Entropy of ternary arrays with restricted plaquette sums

Each site of the infinite square lattice holds 0, 1 or 2, and every 2×2 block must sum to 1 or 2. All such arrays have weight 1. Bound κ = lim Z^(1/N), where Z sums these weights on a rectangle of N sites with free boundaries. The entropy per site is ln κ.

Bounds are rounded outwards (lower ones down, upper ones up), and the gaps between them come from the printed numbers.

Let λₙ and μₙ be the growth factors of Z per row on an open strip and on a cylinder, with rows of n sites. Building Z column by column instead uses a matrix S that is symmetric, because the weights are mirror symmetric. Rayleigh's principle for S, with half of a strip as trial vector, gives κ^(n−m) ≥ λₙ/λₘ for odd m < n, and tr Sⁿ gives κⁿ ≤ μₙ for even n (Calkin–Wilf).

Each growth factor is the top eigenvalue of a transfer matrix T. Rows equivalent under spatial symmetry form one class, as do those joined by a slash, which continue alike. Entry (i, j) sums the weights of all rows of class j that can follow one of class i. Rows that are forbidden, or that nothing can follow, are left out.

Strip of 1, on 0, 1, 2: T = [1 1 1; 1 1 1; 1 1 1], so λ₁ = 3.
Strip of 2, on 00, 01, 02/11: T = [0 2 3; 1 2 0; 1 0 0], so λ₂ = 3. Closing it changes nothing, so μ₂ = λ₂.
Strip of 3, on 000, 001, 002, 010/101, 011/102, 020/111/202: T = [0 0 0 2 4 3; 0 1 1 2 2 0; 0 1 1 0 0 0; 1 2 0 2 0 0; 1 1 0 0 0 0; 1 0 0 0 0 0] maps (45, 42, 12, 50, 19, 10) to (206, 192, 54, 229, 87, 45), so 54/12 ≤ λ₃ ≤ 229/50. Numerically, λ₃ ≈ 4.5735.
Cylinder of 3, on 000, 001, 011, 111: T = [0 0 3 1; 0 2 1 0; 1 1 0 0; 1 0 0 0] has the characteristic factor x⁴ − 2x³ − 5x² + 8x + 1, so μ₃ ≈ 2.7045.
Strip of 4, on 0000, 0001, 0002, 0010, 0011, 0020, 0101, 0102/1011, 0110, 0111/0201, 0202/1102/1111, 1001, 1002: T = [0 0 0 0 0 0 2 4 1 4 5 0 0; 0 0 0 1 1 1 2 2 1 2 0 0 0; 0 0 0 1 1 1 0 0 0 0 0 0 0; 0 1 1 1 1 0 2 2 0 0 0 1 1; 0 1 1 1 1 0 0 0 0 0 0 0 0; 0 1 1 0 0 0 0 0 0 0 0 0 0; 1 2 0 2 0 0 2 0 0 0 0 1 0; 1 1 0 1 0 0 0 0 0 0 0 0 0; 1 2 0 0 0 0 0 0 0 0 0 1 0; 1 1 0 0 0 0 0 0 0 0 0 0 0; 1 0 0 0 0 0 0 0 0 0 0 0 0; 0 0 0 2 0 0 2 0 1 0 0 0 0; 0 0 0 1 0 0 0 0 0 0 0 0 0] maps (46, 42, 11, 47, 18, 8, 56, 20, 25, 13, 7, 35, 7) to (304, 276, 73, 312, 118, 53, 371, 135, 165, 88, 46, 231, 47), so 118/18 ≤ λ₄ ≤ 88/13. Numerically, λ₄ ≈ 6.6272.
Cylinder of 4, on 0000, 0001, 0002, 0011, 0101, 0102/0111, 0202/1111: T = [0 0 0 0 2 8 3; 0 1 1 2 2 2 0; 0 1 1 0 0 0 0; 0 2 0 1 0 0 0; 1 4 0 0 2 0 0; 1 1 0 0 0 0 0; 1 0 0 0 0 0 0] maps (6, 5, 1, 2, 7, 2, 1) to (33, 28, 6, 12, 40, 11, 6), so 33/6 ≤ μ₄ ≤ 6. Numerically, μ₄ ≈ 5.6508.

Each eigenvalue lies between a Rayleigh quotient and the largest ratio (Tv)ᵢ/vᵢ of a positive vector (Collatz–Wielandt), and what follows uses those enclosures unrounded, or the exact values. The table takes the best m, and gives the least gap so far in ln κ over the entropy, Δ ≈ 0.399 per site.
n | m | κ ≥ | κ ≤ | gap/Δ | time
2 | 1 | 1.0000 | 1.7321 | 138% | <0.01 s
3 | 1 | 1.2346 | – | 85% | <0.01 s
4 | 3 | 1.4490 | 1.5418 | 16% | <0.01 s
5 | 3 | 1.4824 | – | 9.8% | <0.01 s
6 | 3 | 1.4779 | 1.5069 | 4.1% | <0.01 s
7 | 5 | 1.4875 | – | 3.2% | <0.01 s
8 | 5 | 1.4845 | 1.4968 | 1.6% | 0.04 s
9 | 7 | 1.4891 | – | 1.3% | 0.03 s
10 | 5 | 1.4874 | 1.4933 | 0.71% | 0.7 s
11 | 9 | 1.4899 | – | 0.57% | 0.8 s
12 | 7 | 1.4890 | 1.4919 | 0.34% | 13 s

Parity matters here: λ₃/λ₂ = 1.524 exceeds κ and μ₃^(1/3) = 1.393 is below κ.

Altogether 1.4899 ≤ κ ≤ 1.4919, so 0.3987 ≤ ln κ ≤ 0.4001.